Ground state of a quantum graph with two independent loops and eight Dirichlet ends

The wires are AB, AC, AD, BJ, CE, CF, DH, EG, FH, FI, IJ, BO, DO, EO, GO, GO, HO, IO, JO of length 1. On each, the Hamiltonian is −d²/dx². At an end marked O, ψ = 0. At the vertices A to J, ψ is continuous and its outgoing slopes add up to zero. Bound the lowest level λ₁.

Bounds are rounded outwards (lower ones down, upper ones up), and the tabulated energies are rounded up. Gaps come from the printed bounds.

The total length is 19, and every point has two routes to O that share no wire, so rearrangement onto an interval gives λ₁ ≥ π²/361 ≥ 0.0273.

The torsion function w solves −w″ = 1. Its vertex values, named after the vertices, obey Σ(own − neighbour's)/ℓ = Σℓ/2, summed over a vertex's wires, of lengths ℓ:

6A − 2B − 2C − 2D = 3
−2A + 6B − 2J = 3
−2A + 6C − 2E − 2F = 3
−2A + 6D − 2H = 3
−2C + 6E − 2G = 3
−2C + 6F − 2H − 2I = 3
−2E + 6G = 3
−2D − 2F + 6H = 3
−2F + 6I − 2J = 3
−2B − 2I + 6J = 3

So (A, B, C, D, E, F, G, H, I, J) = (333, 237, 348, 249, 213, 333, 126, 249, 237, 213)/110.

wire | ℓ | w, with x from the first end | maximum | ∫w | ∫w²
AB | 1 | 333/110 − 41x/110 − x²/2 | 3.027 at A | 2.674 | 7.216
AC | 1 | 333/110 + 7x/11 − x²/2 | 3.2298 at x = 7/11 | 3.179 | 10.108
AD | 1 | 333/110 − 29x/110 − x²/2 | 3.027 at A | 2.729 | 7.496
BJ | 1 | 237/110 + 31x/110 − x²/2 | 2.194 at x = 31/110 | 2.129 | 4.537
CE | 1 | 174/55 − 8x/11 − x²/2 | 3.164 at C | 79/30 | 7.061
CF | 1 | 174/55 + 4x/11 − x²/2 | 3.2298 at x = 4/11 | 3.179 | 10.108
DH | 1 | 249/110 + x/2 − x²/2 | 2.389 at x = 1/2 | 2.347 | 5.510
EG | 1 | 213/110 − 16x/55 − x²/2 | 1.936 at E | 1.624 | 2.692
FH | 1 | 333/110 − 29x/110 − x²/2 | 3.027 at F | 2.729 | 7.496
FI | 1 | 333/110 − 41x/110 − x²/2 | 3.027 at F | 2.674 | 7.216
IJ | 1 | 237/110 + 31x/110 − x²/2 | 2.194 at x = 31/110 | 2.129 | 4.537
BO | 1 | 237/110 − 91x/55 − x²/2 | 2.155 at B | 1.161 | 1.735
DO | 1 | 249/110 − 97x/55 − x²/2 | 2.264 at D | 1.215 | 1.905
EO | 1 | 213/110 − 79x/55 − x²/2 | 1.936 at E | 1.052 | 1.420
GO | 1 | 63/55 − 71x/110 − x²/2 | 1.145 at G | 0.656 | 0.541
GO | 1 | 63/55 − 71x/110 − x²/2 | 1.145 at G | 0.656 | 0.541
HO | 1 | 249/110 − 97x/55 − x²/2 | 2.264 at H | 1.215 | 1.905
IO | 1 | 237/110 − 91x/55 − x²/2 | 2.155 at I | 1.161 | 1.735
JO | 1 | 213/110 − 79x/55 − x²/2 | 1.936 at J | 1.052 | 1.420

For a positive function, the least value of −w″/w is a lower bound (Barta), so λ₁ ≥ 1/max w ≥ 0.3096. As a trial state, w gives λ₁ ≤ ∫w/∫w² ≈ 36.19/85.18, at most 0.4249.

Grounding one more vertex (ψ = 0 there) gives a lowest level of at most λ₂. The new torsion function peaks at 2.129 for A, 2.722 for B, 13/8 for C, 2.560 for D, 2.578 for E, 2.129 for F, 3.054 for G, 2.560 for H, 2.722 for I and 2.846 for J. With C grounded it has A = 3/2, B = 3/2, D = 3/2, E = 3/4, F = 3/2, G = 3/4, H = 3/2, I = 3/2, J = 3/2 and peaks on AB, on AD, on BJ, on DH, on FH, on FI and on IJ, so Barta gives λ₂ ≥ 0.615.

The energy of w is 36.19/85.18 ≈ 0.4249, and its variance is 19/85.18 − 0.4249² ≈ 0.04252. Temple's bound is 0.4249 − 0.04252/(0.615 − 0.4249), so λ₁ ≥ 0.2012, no better than Barta's 0.3096. Each further step solves −v″ = w and replaces w by v. The table gives its energy and variance, and Temple's bound both with λ₂ ≥ 0.615 and with λ₂ ≥ 1.16, which an exact count of levels proves.

step | upper | variance | lower, with 0.615 | with 1.16 | smaller gap/upper | time so far
1 | 0.4249 | 0.04252 | 0.2012 | 0.3670 | 14% | <1 ms
2 | 0.41275 | 0.00082 | 0.4086 | 0.4116 | 0.28% | 3 ms
3 | 0.4121878 | 4.4×10⁻⁵ | 0.411970 | 0.412128 | 0.015% | 5 ms
4 | 0.4121537 | 2.93×10⁻⁶ | 0.4121392 | 0.4121497 | 0.00097% | 8 ms